Choosing moments to bound the energy of a seven-site cluster with 13 bonds in the Hubbard model

The seven sites have one orbital each, and the 13 bonds are 1–2–…–7, 2–5, 2–6, 2–7, 3–7, 4–6, 4–7 and 5–7. The Hamiltonian is H = −t Σ hᵢⱼ + U Σ nᵢ↑nᵢ↓, where hᵢⱼ = Σσ (c†ᵢσ cⱼσ + h.c.) hops along a bond. Here t = −1 and U = 4, so energies are in units of |t|.

E₀ is the lowest energy of this finite lattice model with five electrons. Which of eight families of constraints raise a lower bound on it most cheaply?

Bounds are rounded outwards (lower ones down, upper ones up). Unless stated otherwise, gaps and percentages come from the printed numbers.

The one-electron levels are −2.313, −1.311, −1, −0.597, 0.357, 0.754 and 4.109, so five free electrons leave an open shell, with one in the orbital at −1, at a total of −8.25. With the interaction, the best determinant found, with Sᶻ = 3/2, gives E₀ ≤ −5.7843, and a Lanczos vector of spin 1/2 over 735 determinants gives E₀ ≤ −6.2479. Their difference, 0.4636, serves as the correlation energy.

A ground state chosen with total Sᶻ = ½ makes the matrix ⟨A†B⟩ positive semidefinite for A, B in any list of operators, and has ⟨A†(Σnᵢ − 5)⟩ = ⟨A†(Sᶻ − ½)⟩ = 0, so the least ⟨H⟩ under these conditions is a lower bound. The first list has 1, cᵢσ, nᵢ, nᵢ↑nᵢ↓, cᵢ↑cᵢ↓, the spins Sᵢ and their adjoints. Operators that lead to an impossible sector are set to annihilate the state. Averaging over the symmetry (5↔6) leaves 223 unknown moments, and the bound is −8.1250. No state has the optimal moments found. They make site 7 empty, single and double with probabilities p₀ = 0.000, p₁ = 1.000 and p₂ = 0.000, for which Cauchy–Schwarz limits √(⟨h₂₇⟩² + ⟨h₃₇⟩² + ⟨h₄₇⟩² + ⟨h₅₇⟩² + ⟨h₆₇⟩²) to √(8p₁)(√p₀ + √p₂) = 0.00, yet they have √(0.952² + 1.037² + 0.039² + 0.526² + 0.526²) = 1.59.

At site 3 the equations of motion are
  [c₃↑, H] = c₂↑ + c₄↑ + c₇↑ + 4n₃↓c₃↑,
  [n₃↓c₃↑, H] = 4n₃↓c₃↑ + (n₃↓c₂↑ − S⁻₃c₂↓ + c†₂↓c₃↑c₃↓) + (n₃↓c₄↑ − S⁻₃c₄↓ + c†₄↓c₃↑c₃↓) + (n₃↓c₇↑ − S⁻₃c₇↓ + c†₇↓c₃↑c₃↓).
They suggest some of these eight candidates, each taken together with adjoints, spin-rotated images and i ↔ j:
- Hubbard operators: nᵢ↓cᵢ↑ on the 7 sites
- bond hops: c†ᵢσ cⱼσ′ on the 13 bonds
- spin-dressed electrons: Sᶻᵢcⱼ↑ + S⁻ᵢcⱼ↓ on the 13 bonds
- charge-dressed electrons: nᵢcⱼ↑ on the 13 bonds
- electron triples: cᵢ↑cᵢ↓cⱼ↑ on the 13 bonds
- distant spin dressings: Sᶻᵢcₖ↑ + S⁻ᵢcₖ↓ on the 7 pairs i, k two bonds apart
- three-site density matrices: ρ ⪰ 0 on the 23 connected triples
- stationarity conditions: ⟨[H, A†B]⟩ = 0, true of any eigenstate, for A and B of the form cᵢ↑ or nᵢ↓cᵢ↑

Each round tries every candidate left. The table gives the share of the remaining gap that it closes, and in brackets the moments that it adds. Of those that close at least 2% and a third of the round's largest share, the best per added moment is kept. A row ends when its family is kept, and too large means over 3500 moments. We stop after six rounds. Figures for sets whose bounds aren't printed use unrounded values.

candidate | round 1 | round 2 | round 3 | round 4 | round 5 | round 6
Hubbard operators | 59% (94)
bond hops | 55% (688) | 33% (650) | 4% (482) | 6% (416) | 6% (326) | 7% (295)
spin-dressed electrons | 0% (596) | 69% (671)
charge-dressed electrons | 13% (515) | 35% (557) | 24% (862) | 19% (1030)
electron triples | 0% (541) | 0% (501) | 1% (447) | 0.4% (447) | 5% (393) | 5% (369)
distant spin dressings | 0% (219) | 16% (271) | 34% (591)
three-site density matrices | 54% (2521) | 53% (2433) | 29% (1986) | 25% (1860) | too large | too large
stationarity conditions | 0% (122) | 10% (90) | 3% (90) | 3% (90) | 3% (85)

round | added | moments | largest block | seconds for the kept set | E₀ ≥ | gap/correlation energy
1 | Hubbard operators | 317 | 17 | 0.07 | −7.0157 | 166%
2 | spin-dressed electrons | 988 | 31 | 0.8 | −6.4852 | 51%
3 | distant spin dressings | 1579 | 41 | 2.4 | −6.4055 | 34%
4 | charge-dressed electrons | 2609 | 60 | 9.7 | −6.3753 | 27%
5 | stationarity conditions | 2694 | 60 | 10 | −6.3719 | 27%
6 | bond hops | 2989 | 60 | 12 | −6.3638 | 25%

The spin-dressed electrons work together with the Hubbard operators: they raise the bound by under 0.001 in round 1, but by 0.5305 in round 2. Once the Hubbard operators are in, the gain from bond hops falls from 1.041 to 0.251. Leaving one family out of the final set multiplies its gap by 3.8 (Hubbard operators), 2.4 (spin-dressed electrons), 1.43 (distant spin dressings), 1.24 (charge-dressed electrons), 1.03 (stationarity conditions) and 1.07 (bond hops).

Here are some uncertified moments of the optima found, beside the symmetry-averaged trial state's. Spin correlations are left out where the energy needn't fix them yet.

moment | round 1 | round 2 | round 6 | trial state
⟨n₁⟩ | 0.558 | 0.695 | 0.717 | 0.752
⟨n₂⟩ | 0.711 | 0.711 | 0.712 | 0.697
⟨n₃⟩ | 0.592 | 0.614 | 0.618 | 0.632
⟨n₄⟩ | 0.723 | 0.679 | 0.659 | 0.610
⟨n₅⟩ | 0.792 | 0.758 | 0.747 | 0.748
⟨n₁↑n₁↓⟩ | 0.005 | 0.011 | 0.013 | 0.012
⟨n₂↑n₂↓⟩ | 0.027 | 0.056 | 0.059 | 0.062
⟨n₃↑n₃↓⟩ | 0.017 | 0.024 | 0.026 | 0.032
⟨n₄↑n₄↓⟩ | 0.017 | 0.026 | 0.030 | 0.036
⟨n₅↑n₅↓⟩ | 0.012 | 0.018 | 0.018 | 0.019
⟨h₁₂⟩ | −1.067 | −1.019 | −1.007 | −0.953
⟨h₂₃⟩ | −0.630 | −0.676 | −0.635 | −0.599
⟨h₂₅⟩ | −0.471 | −0.462 | −0.447 | −0.448
⟨h₂₇⟩ | −0.391 | −0.438 | −0.481 | −0.571
⟨h₃₄⟩ | −0.821 | −0.892 | −0.907 | −0.979
⟨S₁·S₂⟩ | – | −0.139 | −0.138 | −0.131
⟨S₂·S₃⟩ | – | −0.067 | −0.046 | −0.032
⟨S₂·S₅⟩ | – | −0.030 | −0.034 | −0.037
⟨S₂·S₇⟩ | – | −0.037 | −0.062 | −0.063

The mean occupations per one-electron orbital, each rounded on its own, are:

level | round 1 | round 2 | round 6 | trial state
−2.313 | 1.838 | 1.849 | 1.819 | 1.833
−1.311 | 1.219 | 1.187 | 1.217 | 1.286
−1.000 | 1.127 | 1.040 | 1.019 | 1.000
−0.597 | 0.746 | 0.703 | 0.718 | 0.595
0.357 | 0.058 | 0.111 | 0.114 | 0.132
0.754 | 0.011 | 0.102 | 0.100 | 0.137
4.109 | 0.001 | 0.008 | 0.014 | 0.017

With the multipliers checked in interval arithmetic, the families kept give −6.3638 ≤ E₀ ≤ −6.2479. For other values of U, here is the bracket with the first list and Hubbard operators, and the share of it that one more family closes. Families that would need 1800 moments or more in the original model are left out.

U | −8 | −2 | 1 | 2 | 8 | 16
E₀ ≤ | −20.444 | −10.559 | −7.411 | −6.847 | −5.762 | −5.463
E₀ ≥ | −21.786 | −10.970 | −7.570 | −7.291 | −6.789 | −6.636
bond hops | 21% | 54% | 56% | 44% | 29% | 27%
spin-dressed electrons | 17% | 42% | 80% | 73% | 69% | 70%
charge-dressed electrons | 38% | 54% | 46% | 36% | 39% | 43%
electron triples | 0% | 0% | 0% | 0% | 0% | 0%
distant spin dressings | 3% | 9% | 27% | 20% | 13% | 12%
stationarity conditions | 7% | 10% | 9% | 9% | 9% | 8%